Stretching zero-point energy of AuOH

Consider the 2 bonds of AuOH, leaving out all other motion: 1 is Au–O (1.969 Å, a = 1.78 Å⁻¹); 2 is O–H (0.966 Å, a = 2.32 Å⁻¹). With Δrᵢ a bond's extension and aᵢ its Morse parameter, let xᵢ = aᵢΔrᵢ ∈ ℝ, pᵢ = −i∂/∂xᵢ and yᵢ = 1 − exp(−xᵢ). Wilson's kinetic matrix and B3LYP/def2-TZVPP force constants, rounded and without couplings under 0.4%, give symmetric matrices g and f. In cm⁻¹, H = p·gp + y·fy, with

p·gp = 3.61p₁² + 95.7p₂² − 2.2p₁p₂,
y·fy = 22000y₁² + 37700y₂² + 330y₁y₂.

Bound its lowest eigenvalue E. All claims are about this model, not about experiment.

Bounds, including any figure marked "at least" or "at most", are rounded outwards (lower ones down, upper ones up); within lower bounds, ε and d·η/2 are rounded up, and the bonds' energies down, while the full N is shrunk slightly. The percentages below come from the printed numbers.

Uncoupled, each bond would be a Morse oscillator with energy √(gᵢᵢfᵢᵢ) − gᵢᵢ/4, in all 280.9130 + 1875.5197 = 2156.4327. Since |2gᵢⱼpᵢpⱼ| ≤ ε(gᵢᵢpᵢ² + gⱼⱼpⱼ²) for ε = |gᵢⱼ|/√(gᵢᵢgⱼⱼ), and likewise for f, paying for the cross terms leaves the shares (0.94, 0.94) of the gᵢᵢ and (0.994, 0.994) of the fᵢᵢ. So E ≥ 271.56 + 1813.55 = 2085.11, and with one quantum in bond 1 the next level is at least 2623.14.

Completing a square with any vector field F(x) gives p·gp ≥ div F − F·g⁻¹F. Take F = N(y − η) for a matrix N with diagonal d, so that div F = Σdᵢ(1 − yᵢ), and put η = f⁻¹d/2. What remains is a quadratic form, and

E ≥ tr N − d·η/2 whenever f − Nᵀg⁻¹N ⪰ 0.

For N = diag(262.1, 1878.8) that matrix has the pivots 2900, 2.25, and E ≥ 2140.9 − 24.15. The choice N = √(gf) makes the matrix vanish. Its trace is half the sum of the harmonic frequencies 562.6, 3798.8, which before their rounding is at least 2180.7427. It has d = (281.36, 1899.38) and η = (0.00621, 0.0252), whose unrounded values give d·η/2 ≤ 24.7706. A rounded version that passes the test exactly is N = [281.36, −18.74; −3.86, 1899.37], which gives 2155.959.

From above, take the product of exp(−bᵢ(1 − mᵢ)xᵢ + bᵢyᵢ), with b = (78.07, 19.85) and means ⟨y⟩ = m = (0.00622, 0.0252). Its energy is 1065.927 (kinetic) + 1065.714 (variances) + 24.844 (m·fm). Ritz's method multiplies it by polynomials in y. Each distance below is to the best opposite bound, 2155.973356 or 2155.973374, relative to the anharmonic correction 24.7706.

method | bound | distance | time
N diagonal | ≥ 2116.75 | 158% | 20 ms
N full (4 entries) | ≥ 2155.9721 | 0.0051% | 3 ms
degree 0 (1 function) | ≤ 2156.49 | 2.1% | 10 ms
degree 2 (6 functions) | ≤ 2155.985 | 0.047% | 10 ms
degree 4 (15 functions) | ≤ 2155.973411 | 0.00022% | 10 ms
degree 6 (28 functions) | ≤ 2155.973374 | 7.3×10⁻⁵% | 20 ms

Temple's inequality, with the variance 0.007991 at degree 6 and the next level's bound 2623.14, gives E ≥ 2155.973356. That beats the full N. So 2155.973356 ≤ E ≤ 2155.973374 for AuOH, and the uncoupled value is too high by at least 0.45.

Relative to the diagonal, bonds 1 and 2 are coupled by −0.059 in g and 0.006 in f, and their y's have correlation −0.022 in the Ritz state. Ignoring it costs at most 40 from below (N diagonal) and at most 0.52 from above (a product).

For other masses, recalculate the full N, and the Ritz value at degree 6 with b and m adapted to the new g. A deuteron on bond 2 makes g₂₂ = 50.72 and 1650.1937 ≤ E ≤ 1650.1958.

Gaps and ratios use the printed bounds unless stated. Intermediate decimals and uncertified values are each rounded from full precision. The final lower bound is from Temple's inequality. The rounded N that is printed proves less.